Heat-bath dynamics of the paths of a 3-state Markov chain

A doubly infinite sequence of the letters a, b, c is a stationary Markov chain, whose transition matrix is [[3,1,0], [2,1,1], [1,1,2]]/4. At rate 1 each site is redrawn given all the others. Bound the generator's gap Δ in equilibrium.

All bounds are rounded outwards (lower ones down, upper ones up). The percentage width comes from the printed bounds, as does the percentage after “at least”, which is rounded down.

Minus the generator is H = Σhᵢ, with projectors hᵢ = 1 − (conditional average over site i). In each context, with a dot for that site, the odds of a:b:c are
9:2:0 in a·a
3:1:0 in a·b
6:2:1 in b·a
2:1:1 in b·b
0:1:2 in b·c
3:2:2 in c·a
1:1:2 in c·b
0:1:4 in c·c
Elsewhere its value is forced.
The moves connect all fillings of 2 or more sites, so only constants are invariant.

Path coupling gives Δ ≥ κ if a one-site difference between two copies always heals faster, by κ, than it spreads. The same update rule extends to forbidden configurations, so the copies may pass through those. The difference heals at rate 1, and spreads at the total variation by which it shifts a neighbour's law. When the site beyond is a, b, c, that is:
difference | left | right | worst total
a/b | 3/44, 1/6, 3/14 | 5/33, 1/4, 2/3 | 37/42
a/c | 9/11, 2/3, 18/35 | 30/77, 1/2, 4/5 | 89/55
b/c | 3/4, 1/2, 3/10 | 5/21, 1/4, 2/15 | 1
So κ = 1 − 89/55 = −34/55, which fails.

On 2 free sites (in parentheses) between fixed ones, the slowest blocks of H are
a(ab,bb,bc)c: [[3,−3,0], [−9,17,−8], [0,−4,4]]/12, characteristic polynomial x(2x² − 4x + 1), eigenvalues 0, (2 − √2)/2, (2 + √2)/2
b(aa,ab,ba,bb,bc,ca,cb,cc)b: [[21,−9,−8,0,0,−4,0,0], [−27,45,0,−9,0,0,−9,0], [−24,0,46,−9,−9,−4,0,0], [0,−18,−18,54,−9,0,−9,0], [0,0,−18,−9,51,0,0,−24], [−24,0,−8,0,0,59,−9,−18], [0,−18,0,−9,0,−9,54,−18], [0,0,0,0,−12,−9,−9,30]]/36, characteristic polynomial x(x − 1)²(x − 2)³(36x² − 72x + 25), eigenvalues 0, (6 − √11)/6, 1 (×2), (6 + √11)/6, 2 (×3)
b(ab,bb,bc,cb,cc)c: [[30,−15,0,−15,0], [−30,85,−40,−15,0], [0,−20,60,0,−40], [−30,−15,0,93,−48], [0,0,−20,−12,32]]/60, characteristic polynomial x(x − 1)(x − 2)(18x² − 36x + 11), eigenvalues 0, (6 − √14)/6, 1, (6 + √14)/6, 2

A short certificate, checked exactly, is M = {h₁,h₂} + ΣᵢΣ_P aᵢ(P) Pᵢ ≥ 0, where h = ΣP, with one projector P for each context:
context | a₁, a₂ | 1 − Σa
a·a | 0.45, 0.5 | 0.05
a·b | 0.65, 0.3 | 0.05
b·a | 0.7, 0.25 | 0.05
b·b | 0.54, 0.41 | 0.05
b·c | 0.15, 0.8 | 0.05
c·a | 0.6, 0.35 | 0.05
c·b | 0.28, 0.67 | 0.05
c·c | 0.2, 0.75 | 0.05
The anticommutators have total weight 1 at distance 1, as in H², and farther terms commute and have products ≥ 0. So the translates of M add up to at most H² − 0.05H, and Δ ≥ 0.05.

The transfer matrix on a, b, c is [[3,1,0], [2,1,1], [1,1,2]]/4. From x(2x − 1)(x − 1) = 0 its top eigenvalue is 1, with left vector (5, 2, 1) and right (1, 1, 1). So P(aa) = 15/32, P(ab) = 5/32, P(ba) = 1/8, P(bb) = 1/16, P(bc) = 1/16, P(ca) = 1/32, P(cb) = 1/32, P(cc) = 1/16.

Upper bounds. A test function Σₓe^(ikx)uₓ gives Δ ≤ f/S, its Dirichlet form over its variance, per site. Below, [w] is 1 where the string w occurs and 0 elsewhere. For u = [a] − [c] at k = 0, f sums probability × rate × |change|² over one direction of each move that contributes: (c→b)b 1/32 × 1/4 × 1; a(b→a)a 5/64 × 9/11 × 1; a(b→a)b 5/128 × 3/4 × 1; b(b→a)a 1/32 × 2/3 × 1; b(b→a)b 1/64 × 1/2 × 1; b(c→a)a 1/64 × 2/3 × 4; b(c→a)b 1/64 × 1/2 × 4; b(c→b)a 1/64 × 2/9 × 1; b(c→b)c 1/32 × 1/3 × 1; c(b→a)a 1/64 × 3/7 × 1; c(b→a)b 1/128 × 1/4 × 1; c(c→a)a 1/64 × 3/7 × 4; c(c→a)b 1/64 × 1/4 × 4; c(c→b)a 1/64 × 2/7 × 1; c(c→b)c 1/32 × 1/5 × 1. S is the Fourier sum of the covariances at all distances, and both come from unrounded values. The best few distinct bounds from each length of string, with k the best multiple of π/2 or π/3 for each u:
u | mean | covariance at distance 0, 1, … | k | S | f | Δ ≤
[a] | 5/8 | 15/64, 5/64, 5/128 | 0 | 35/64 | 0.1593 | 0.292
[c] | 1/8 | 7/64, 3/64, 3/128 | 0 | 19/64 | 0.0612 | 0.207
[a] − [b] | 3/8 | 47/64, 7/64, 7/128 | 0 | 75/64 | 0.583 | 0.498
[a] − [c] | 1/2 | 1/2, 1/4, 1/8 | 0 | 3/2 | 0.278 | 0.186
[aa] | 15/32 | 255/1024, 135/1024, 45/1024 | 0 | 705/1024 | 0.3296 | 0.479
[cc] | 1/16 | 15/256, 7/256, 3/256 | 0 | 41/256 | 731/13440 | 0.340
[aaa] | 45/128 | 0.228, 0.140, 0.0742 | 0 | 0.755 | 0.479 | 0.635
[ccc] | 1/32 | 31/1024, 15/1024, 7/1024 | 0 | 87/1024 | 0.0428 | 0.504
Optimizing u on 2, 3, 4, 5, 6 sites (5, 13, 34, 89, 233 parameters, 0.4 s) gives Δ ≤ 0.168, 0.163, 0.1614, 0.1610, 0.1608 at k = 0.

Lower bounds. Let εₘ be the least nonzero level of m consecutive terms with the worst fixed boundary. Terms more than 1 apart commute, so their products are ≥ 0, and ‖h‖ ≤ 1. Squaring the block and adding its translates, as Knabe did, then gives Δ ≥ (mεₘ − 1)/(m − 1), which no length below makes positive. Gosset and Mozgunov's weights j(m + 1 − j) on the terms give (28/27)(ε₆ − 3/28) at m = 6. More flexibly, a semidefinite program makes Σᵢⱼhᵢhⱼ/(m − |i − j|) − γΣhᵢ/m + Y⊗1 − 1⊗Y ≥ 0 on the block, where Y acts on the excited states of m − 1 terms, within each class of strings that they connect. Over all translates Y cancels and only distant products are missing, so H² ≥ γH and Δ ≥ γ.
m | largest matrix | εₘ ≥ | that boundary | Gosset–Mozgunov | unknowns in Y | γ | seconds
2 | 8 | 0.2928 | a…c | none | 16 | 0.0653 | 0.05
3 | 21 | 0.2441 | b…c | none | 155 | 0.123 | 0.1
4 | 55 | 0.1975 | b…c | none | 1180 | 0.141 | 1
5 | 144 | 0.1764 | b…c | 0.0366 | 8394 | 0.1524 | 111
6 | 377 | 0.1659 | b…c | 0.0609 | – | not run | 0.4

What mattered at m = 4. Each version of that inequality is limited by a worst block state (uncertified), whose products at distance 0, 1, … add up to about the best γ, in units of its energy. With Y = 0 it has 12, 34, 38, 16% of its energy on successive terms, whereas Y forces equal shares.
version | % of its energy in the leading contexts | products by distance | γ
Y = 0 | b·b: 26, b·c: 19, c·b: 15, c·c: 13, the rest: 27 | 1.000, −1.075, 0.009, 0.0003 | none
no products beyond distance 1 | c·b: 23, b·b: 20, c·a: 19, b·a: 13, the rest: 25 | 1.0000, −0.9026 | 0.0974
full | c·a: 21, b·b: 19, c·b: 19, b·a: 14, the rest: 27 | 1.000, −0.879, 0.015, 0.005 | 0.141

So 0.1524 ≤ Δ ≤ 0.1608, a width of 5.2% of the upper bound. The level ε₆ exceeds Δ by at least 3.1%.